Two-electron density-matrix bounds for doublet FeC⁺ at 1.8 Å, (11e, 10o)

The bond is stretched from 1.51 to 1.8 Å. H is the Coulomb Hamiltonian of 11 electrons in the 10 natural orbitals of a ²A₂ CASSCF/def2-SVP solution, with 10 inner orbitals (6 a₁, 2 b₁, 2 b₂) kept full. This finite model is defined by its integrals in double precision, and its lower bounds say nothing about the continuum.

Orbitals (C2v labels; main atomic weights; outer means beyond the valence shells):
1 (a₁): σ on C; C 2s 85%
2 (a₁): Fe 3dδ
3 (b₁), 4 (b₂): π; Fe 3d 65%, C 2p 34%
5 (a₁): σ; Fe 3d 55%, C 2p 33%
6 (a₂): Fe 3dδ
7 (a₁): σ*; C 2p 60%, Fe 3d 38%
8 (b₁), 9 (b₂): π*; C 2p 64%, Fe 3d 34%
10 (a₁): outer Fe dδ

The determinant Φ with occupations |2222210000⟩ and unpaired spins up lies at −1299.3075 hartree. E is H's lowest doublet eigenvalue, in millihartree (mEh) from there, and −E will be called the correlation energy. How closely does each positivity condition bound E, and what does it forbid?

Energy bounds are rounded outwards (lower ones down, upper ones up). The gaps and percentages that follow come from the printed numbers, and are rounded down where marked ≥.

⟨H⟩ is linear in the one- and two-electron density matrices (the moments), so its minimum under conditions that every state obeys is a lower bound, here certified in interval arithmetic. The minimizing moments are called the optimum. With annihilators a, occupations n = a†a and their total N, ⟨B†B⟩ ≥ 0 for any linear combination B of monomials aa (D), a†a† (Q) or a†a (G). For aaa (T1) or a†aa (T2), the three-electron terms cancel in ⟨B†B + BB†⟩ ≥ 0. T2′ is ⟨B†B + CC†⟩ ≥ 0, where C is of type a†aa and B adds single annihilators to it. The moments are averaged over the doublet (Ψ's below, too), and obey the sum rules ⟨S²⟩ = 3/4 and ⟨X(N − 11)⟩ = 0 for X = 1 or a†a. So the 11 electrons form 35/2 singlet and 75/2 triplet pairs, and the 9 holes 12 and 24. The 755 distinct moments fill blocks of these sizes.
operators | A₁ | A₂ | B₁ | B₂
D, Q, spin 0 | 22 | 9 | 12 | 12
D, Q, spin 1 | 12 | 9 | 12 | 12
G, spin 0 | 34 | 18 | 24 | 24
G, spin 1 | 34 | 18 | 24 | 24
T1, spin 1/2 | 93 | 73 | 82 | 82
T1, spin 3/2 | 24 | 32 | 32 | 32
T2, spin 1/2 | 284 | 220 | 248 | 248
T2, spin 3/2 | 117 | 105 | 114 | 114

H couples Φ by V = 233 mEh to a function with occupations |2222012000⟩ that lies Δ = 354 above it, so those two alone reach about Δ/2 − √(V² + Δ²/4) = −116. Full CI (6,884 ²A₂ functions) gives a state Ψ with the leading weights |2222210000⟩ 0.520, |2222012000⟩ 0.045, |2222111000⟩ 0.045, |2221210010⟩ 0.040, |2212210100⟩ 0.040, |2220210020⟩ 0.040 and occupations 1.986, 1.981, 1.677, 1.677, 1.654, 1.001, 0.353, 0.329, 0.329, 0.012. With such a weight, Φ may lie well above the Hartree–Fock determinant, which would make relative gaps look smaller. Another doublet lies only about 18 mEh higher, so an optimum may resemble a mixture of states more than Ψ. Ψ proves E ≤ −448.68 and is numerically exact, so a lower bound's gap to that is its own slack. Among cheaper upper bounds, CISD (181 functions) gives −327, CISDT (989 functions) gives −361 and CISDTQ (2,935 functions) gives −427, with excitations counted by orbital occupations.

In the ladder, Pauli caps each spin orbital at one electron. An eigenvalue is the least value of a condition's mean square over B with coefficients of norm 1, and the last column has those below −10⁻⁵ of the next two conditions, at each optimum.
conditions | E ≥ | gap | gap over −E | seconds | eigenvalues
D | −12639 | 12190.32 | 2717% | 0.4 | Q −4.5, G −25
D+Pauli | −10236 | 9787.32 | 2181% | 0.6 | Q −1.0, G −7.4
DQ | −4378 | 3929.32 | 876% | 0.7 | G −3.1, T1 −0.50
DG | −579.6 | 130.92 | 29% | 0.9 | Q −0.33, T1 −0.33
DQG | −510.6 | 61.92 | 14% | 1 | T1 −0.047, T2 −0.060
DQG+T1 | −501.0 | 52.32 | 12% | 2.7 | T2 −0.038, T2′ −0.068
DQG+T2 | −476.0 | 27.32 | 6.1% | 14 | T1 −0.0018, T2′ −0.018
DQG+T1+T2 | −475.7 | 27.02 | 6.0% | 15 | T2′ −0.018
DQG+T1+T2′ | −465.12 | 16.44 | 3.7% | 16 | –

D alone lets orbital 2 [Fe 3dδ] hold 4.77 electrons, and Pauli closes 20% of the D gap.

The D+Pauli optimum violates Q, for example on orbital 2 [Fe 3dδ]. For B = a†₂↑a†₂↓, B†B = (1−n₂↑)(1−n₂↓) = 1 − n₂↑ − n₂↓ + n₂↑n₂↓ has the mean 0.003 in Ψ, but −0.742 in that optimum. In all, Q closes 60% of the D+Pauli gap. Imposing this inequality alone gives E ≥ −9986, or 4.3% of the gain from Q.

The DQ optimum violates G, for example on orbitals 3, 4 [π] and 8, 9 [π*]. Take B₁ = a†₉↑a₈↓ and B₂ = a†₄↑a₃↓.
rounded mean of | Ψ | DQ
B₁†B₁ = n₈↓(1−n₉↑) = n₈↓ − n₈↓n₉↑ | 0.111 | 0.023
B₂†B₂ = n₃↓(1−n₄↑) = n₃↓ − n₃↓n₄↑ | 0.109 | 0.005
B₁†B₂ = a†₈↓a₉↑a†₄↑a₃↓ = a†₄↑a†₈↓a₉↑a₃↓ | −0.003 | 1.113
In the last column the cross term's size exceeds the Cauchy–Schwarz limit √(0.023×0.005) = 0.011. For B = B₁ − B₂, ⟨B†B⟩ = 0.023 + 0.005 − 2×1.113 = −2.198, against 0.226 in Ψ. In all, G closes 98% of the DQ gap. Imposing this 2×2 block alone gives E ≥ −4371, or 0.2% of the gain from G. All of G on these 4 orbitals gives E ≥ −4356, or 0.6% of that gain.

Q closes 53% of the DG gap. Its eigenvalue −0.33 at that optimum belongs to B = 0.62 a†₂↑a†₂↓ + 0.57 a†₆↑a†₆↓ + 0.28 a†₃↑a†₃↓ + 0.28 a†₄↑a†₄↓ + 0.21 a†₅↑a†₅↓ + …

The DQG optimum violates T1, for example on orbitals 5 [σ] and 7 [σ*]. For B = a₇↓a₇↑a₅↑ (braces are anticommutators), {B†, B} = n₅↑n₇↑n₇↓ + (1−n₅↑)(1−n₇↑)(1−n₇↓) = 1 − n₅↑ − n₇↑ − n₇↓ + n₅↑n₇↑ + n₅↑n₇↓ + n₇↑n₇↓ has the mean 0.006 in Ψ, but −0.005 in that optimum. In all, T1 closes 16% of the DQG gap. Imposing this inequality alone gains next to nothing. All of T1 on these 2 orbitals gains next to nothing.

The DQG optimum violates T2, for example on orbitals 3, 4 [π], 5 [σ], 6 [Fe 3dδ] and 7 [σ*]. Take B₁ = a†₆↓a₆↑a₅↑, B₂ = a†₃↓a₇↑a₃↑, B₃ = a†₄↓a₇↑a₄↑ and B₄ = a†₅↓a₇↑a₅↑, with {B₁†, B₂} = {B₁†, B₃} = 0.
rounded mean of | Ψ | DQG
{B₁†, B₁} = n₅↑n₆↑(1−n₆↓) + (1−n₅↑)(1−n₆↑)n₆↓ = n₆↓ + n₅↑n₆↑ − n₅↑n₆↓ − n₆↑n₆↓ | 0.480 | 0.403
{B₂†, B₂} = n₃↑(1−n₃↓)n₇↑ + (1−n₃↑)n₃↓(1−n₇↑) | 0.081 | 0.077
{B₃†, B₃} = n₄↑(1−n₄↓)n₇↑ + (1−n₄↑)n₄↓(1−n₇↑) | 0.081 | 0.077
{B₄†, B₄} = n₅↑(1−n₅↓)n₇↑ + (1−n₅↑)n₅↓(1−n₇↑) | 0.078 | 0.037
{B₁†, B₄} = −[n₅↑ + (1−n₅↑)]a†₅↓a†₆↑a₇↑a₆↓ = −a†₅↓a†₆↑a₇↑a₆↓ | 0.130 | 0.113
{B₂†, B₃} = [n₇↑ + (1−n₇↑)]a†₃↑a†₄↓a₄↑a₃↓ = a†₃↑a†₄↓a₄↑a₃↓ | −0.023 | −0.032
{B₂†, B₄} = [n₇↑ + (1−n₇↑)]a†₃↑a†₅↓a₅↑a₃↓ = a†₃↑a†₅↓a₅↑a₃↓ | −0.021 | −0.026
{B₃†, B₄} = [n₇↑ + (1−n₇↑)]a†₄↑a†₅↓a₅↑a₄↓ = a†₄↑a†₅↓a₅↑a₄↓ | −0.021 | −0.026
For B = B₁ − B₂ − B₃ − 3B₄, the last column gives ⟨B†B + BB†⟩ = 0.403 + 0.077 + 0.077 + 9×0.037 − 6×0.113 − 2×0.032 − 6×0.026 − 6×0.026 = −0.164, against 0.266 in Ψ. In all, T2 closes 56% of the DQG gap. Imposing this 4×4 block alone gives E ≥ −510.3, or 0.9% of the gain from T2. All of T2 on these 5 orbitals gives E ≥ −509.7, or 2.6% of that gain.

The DQG+T1 optimum violates T2, for example on orbitals 3, 4 [π], 5 [σ], 6 [Fe 3dδ] and 9 [π*]. Take B₁ = a†₆↓a₆↑a₄↑, B₂ = a†₅↓a₉↑a₅↑, B₃ = a†₃↓a₉↑a₃↑ and B₄ = a†₄↓a₉↑a₄↑, with {B₁†, B₂} = {B₁†, B₃} = 0.
rounded mean of | Ψ | DQG+T1
{B₁†, B₁} = n₄↑n₆↑(1−n₆↓) + (1−n₄↑)(1−n₆↑)n₆↓ = n₆↓ + n₄↑n₆↑ − n₄↑n₆↓ − n₆↑n₆↓ | 0.484 | 0.392
{B₂†, B₂} = n₅↑(1−n₅↓)n₉↑ + (1−n₅↑)n₅↓(1−n₉↑) | 0.083 | 0.085
{B₃†, B₃} = n₃↑(1−n₃↓)n₉↑ + (1−n₃↑)n₃↓(1−n₉↑) | 0.080 | 0.073
{B₄†, B₄} = n₄↑(1−n₄↓)n₉↑ + (1−n₄↑)n₄↓(1−n₉↑) | 0.076 | 0.046
{B₁†, B₄} = −[n₄↑ + (1−n₄↑)]a†₄↓a†₆↑a₉↑a₆↓ = −a†₄↓a†₆↑a₉↑a₆↓ | −0.126 | −0.100
{B₂†, B₃} = [n₉↑ + (1−n₉↑)]a†₃↓a†₅↑a₅↓a₃↑ = a†₃↓a†₅↑a₅↓a₃↑ | −0.021 | −0.029
{B₂†, B₄} = [n₉↑ + (1−n₉↑)]a†₄↓a†₅↑a₅↓a₄↑ = a†₄↓a†₅↑a₅↓a₄↑ | −0.021 | −0.029
{B₃†, B₄} = [n₉↑ + (1−n₉↑)]a†₃↑a†₄↓a₄↑a₃↓ = a†₃↑a†₄↓a₄↑a₃↓ | −0.023 | −0.033
For B = B₁ + B₂ + 2B₃ + 3B₄, the last column gives ⟨B†B + BB†⟩ = 0.392 + 0.085 + 4×0.073 + 9×0.046 − 6×0.100 − 4×0.029 − 6×0.029 − 12×0.033 = −0.103, against 0.329 in Ψ. In all, T2 closes 48% of the DQG+T1 gap. Imposing this 4×4 block alone gives E ≥ −500.8, or 0.8% of the gain from T2. All of T2 on these 5 orbitals gives E ≥ −500.6, or 1.6% of that gain.

T2′ closes 39% of the DQG+T1+T2 gap. Its eigenvalue −0.018 at that optimum belongs to B = 0.58 a₅↑ + 0.39 a₇↑ − 0.16 n₆↑a₇↑ − 0.16 n₆↑a₅↑ − 0.16 a†₆↓a₆↑a₅↓ + …

The optima's moments, here and above, are uncertified. In this selection, n with no arrow counts both spins, and S is an orbital's spin.
rounded mean of | Ψ | DQG+T1+T2′ | DQG+T1 | DQG | DQ
n₁ | 1.986 | 1.982 | 1.972 | 1.969 | 1.399
n₂ | 1.981 | 1.947 | 1.678 | 1.688 | 1.445
n₃, n₄ | 1.677 | 1.649 | 1.689 | 1.691 | 1.096
n₅ | 1.654 | 1.630 | 1.666 | 1.669 | 1.076
n₆ | 1.001 | 1.025 | 1.193 | 1.169 | 1.291
n₇ | 0.353 | 0.383 | 0.373 | 0.383 | 0.999
n₈, n₉ | 0.329 | 0.362 | 0.364 | 0.362 | 1.021
n₁₀ | 0.012 | 0.012 | 0.012 | 0.014 | 0.555
a†₇↑a†₇↓a₅↓a₅↑ | −0.251 | −0.252 | −0.262 | −0.279 | −0.087
a†₈↑a†₈↓a₃↓a₃↑ | −0.240 | −0.240 | −0.252 | −0.252 | −0.023
a†₁₀↑a†₁₀↓a₂↓a₂↑ | −0.047 | −0.047 | −0.051 | −0.053 | −0.183
S₆·S₈ | −0.034 | −0.053 | −0.010 | −0.010 | 0.030
S₃·S₄ | −0.034 | −0.035 | −0.050 | −0.049 | −0.643

So −465.12 ≤ E ≤ −448.68. CISD provably holds at least 327/510.6 ≥ 64.0% of the correlation energy by DQG, and 327/465.12 ≥ 70.3% by DQG+T1+T2′.